Quantum bond vibrations in a C₂₂H₁₆ skeleton with one five-membered ring, one seven-membered ring and two eight-membered rings

In a Su–Schrieffer–Heeger model without Coulomb terms, 22 π electrons in all, each of spin ½, move on 22 carbon atoms, bonded along 1–2–3–4–5–6–7–8–1, 4–13–12–11–10–9–5, 10–19–20–21–22–18–19, 11–14–15–16–17–18. The one-electron matrix h has −t on each of the 25 bonds, and each t is the coordinate of its own untruncated oscillator, with the potential (t − 1)²/κ and the quantum ω. In units of an unstrained bond's hopping, κ = 0.5 and ω = 0.2. Enclose the ground energy E, counted from the free oscillators' zero-point energy.

Bounds are rounded outwards (lower ones down, upper ones up), and both terms of a bond's energy are rounded so as to lower it. The tables' gaps come from the printed numbers.

At t = 1, det(x + h) = (x² + x − 1)(x²⁰ − x¹⁹ − 23x¹⁸ + 22x¹⁷ + 221x¹⁶ − 201x¹⁵ − 1155x¹⁴ + 988x¹³ + 3580x¹² − 2826x¹¹ − 6725x¹⁰ + 4737x⁹ + 7498x⁸ − 4427x⁷ − 4644x⁶ + 2027x⁵ + 1382x⁴ − 343x³ − 124x² + 11x + 1). The occupied Hückel levels are −2.445, −2.193, −1.893, −1.686, −1.570, −1.499, −1.190, −0.984, −0.618, −0.419, −0.131, which give −29.256. A Lewis structure that doubles 1–8, 2–3, 4–13, 5–9, 6–7, 10–19, 11–12, 14–15, 16–17, 18–22, 20–21, at t = 1.5, gives E ≤ −11·2.5 = −27.5.

At any geometry the electrons' energy is at least −tr|X|, with X = h − μ, and tr|X| ≤ tr(A + XA⁻¹X)/2 for every matrix A > 0. That is quadratic in the t's, so H lies above a set of softened harmonic oscillators. For μ = 0 and a diagonal A, each atom adds −A/2. A bond gains −ct², with c the mean of 1/A on its two atoms, and its ground energy is −c/(1 − κc) + (ω/2)(√(1 − κc) − 1).
A = 2, as in McClelland's bound, gives E ≥ −22·1 − 25(0.6667 + 0.0134) = −39.0025. Better, take A = 1.9 on the 16 atoms with two bonds and 2.3 on the six atoms with three bonds:
eleven bonds of type 2–2: c = 10/19, 1 − κc = 14/19, energy −0.7143 − 0.0142
ten bonds of type 2–3: c = 210/437, 1 − κc = 332/437, energy −0.6326 − 0.0129
four bonds of type 3–3: c = 10/23, 1 − κc = 18/23, energy −0.5556 − 0.0116
So E ≥ −(16·1.9 + 6·2.3)/2 − 11·0.7285 − 10·0.6455 − 4·0.5672 = −38.8373.

From above, relaxing the bonds to t = 1 + κp, with p the bond order, moves the levels to −3.12, −2.81, −2.45, −2.21, −2.04, −1.93, −1.57, −1.29, −0.80, −0.61, −0.28, at an elastic cost of 4.520. From the unrounded levels, that determinant gives E ≤ −33.716, and mixing in states with one phonon and one electron–hole pair gives E ≤ −33.849 (30 ms). The unrounded levels' HOMO–LUMO gap goes from 0.190 to 0.459. The tables give upper minus lower bound relative to the upper bound's gain over Hückel, here 4.593. The choice A = |X|, with μ at the Fermi level, makes the inequality exact at one geometry. At the relaxed one its diagonal is 1.66, 1.68, 1.63, 1.94, 1.95, 1.63, 1.68, 1.66, 1.63, 1.93, 1.96, 1.65, 1.67, 1.64, 1.69, 1.69, 1.64, 1.96, 1.93, 1.65, 1.71, 1.64. The first two rows are worked above, and each later bound is a separate certificate with a full matrix A.
A | E ≥ | gap
a number | −39.0025 | 112%
by number of bonds | −38.8373 | 109%
|X| with every t ≈ 1.29 | no bound: the oscillators are unstable | undefined
|X| at the relaxed geometry | −34.523 | 15%
optimized (20 ms) | −34.428 | 13%

At the relaxed geometry the comparison potential touches the true one and is convex, so for classical nuclei that geometry is the global minimum (to 10⁻⁶ in energy). The optimized A leaves frequencies of 0.54 to 0.88 times ω. Against the determinant it loses 0.712, 9.4% of that in the potential's minimum and 90.6% in zero-point energy, while the phonon admixture gains 0.133. Uncertified:
bonds | Hückel p | relaxed t | mean t in the lower bound
1–2 | 0.51 | 1.21 | 1.26
1–8 | 0.73 | 1.41 | 1.36
2–3, 6–7 | 0.75 | 1.41 | 1.36
3–4 | 0.46 | 1.20 | 1.24
4–5 | 0.46 | 1.24 | 1.21
4–13 | 0.63 | 1.32 | 1.30
5–6 | 0.46 | 1.20 | 1.23
5–9 | 0.63 | 1.33 | 1.31
7–8 | 0.52 | 1.21 | 1.26
9–10 | 0.59 | 1.29 | 1.30
10–11 | 0.45 | 1.24 | 1.23
10–19 | 0.49 | 1.24 | 1.23
11–12 | 0.62 | 1.32 | 1.29
11–14 | 0.50 | 1.22 | 1.25
12–13 | 0.63 | 1.31 | 1.33
14–15, 16–17 | 0.73 | 1.40 | 1.36
15–16 | 0.54 | 1.23 | 1.26
17–18 | 0.49 | 1.21 | 1.24
18–19 | 0.46 | 1.24 | 1.23
18–22 | 0.61 | 1.32 | 1.30
19–20 | 0.58 | 1.29 | 1.30
20–21 | 0.67 | 1.34 | 1.32
21–22 | 0.63 | 1.31 | 1.32

one change | range of relaxed t | E ≥, relaxed A | E ≥, optimized A | E ≤ | gap
ω = 0.03 | as above | −33.838 | −33.835 | −33.739 | 2.1%
ω = 0.3 | as above | −34.926 | −34.738 | −33.904 | 18%
ω = 0.5 | as above | −35.731 | −35.313 | −33.998 | 28%
ω = 1 | as above | −37.745 | −36.591 | −34.180 | 49%
κ = 0.1 | 1.04 to 1.08 | −30.349 | −30.331 | −30.174 | 17%
κ = 0.2 | 1.09 to 1.16 | −31.418 | −31.373 | −31.091 | 15%
κ = 0.3 | 1.13 to 1.24 | −32.466 | −32.400 | −32.009 | 14%
κ = 1.2 | 1.39 to 2.06 | unstable | −41.426 | −40.377 | 9.4%
κ = 1.5 | 1.46 to 2.35 | unstable | −44.431 | −43.221 | 8.7%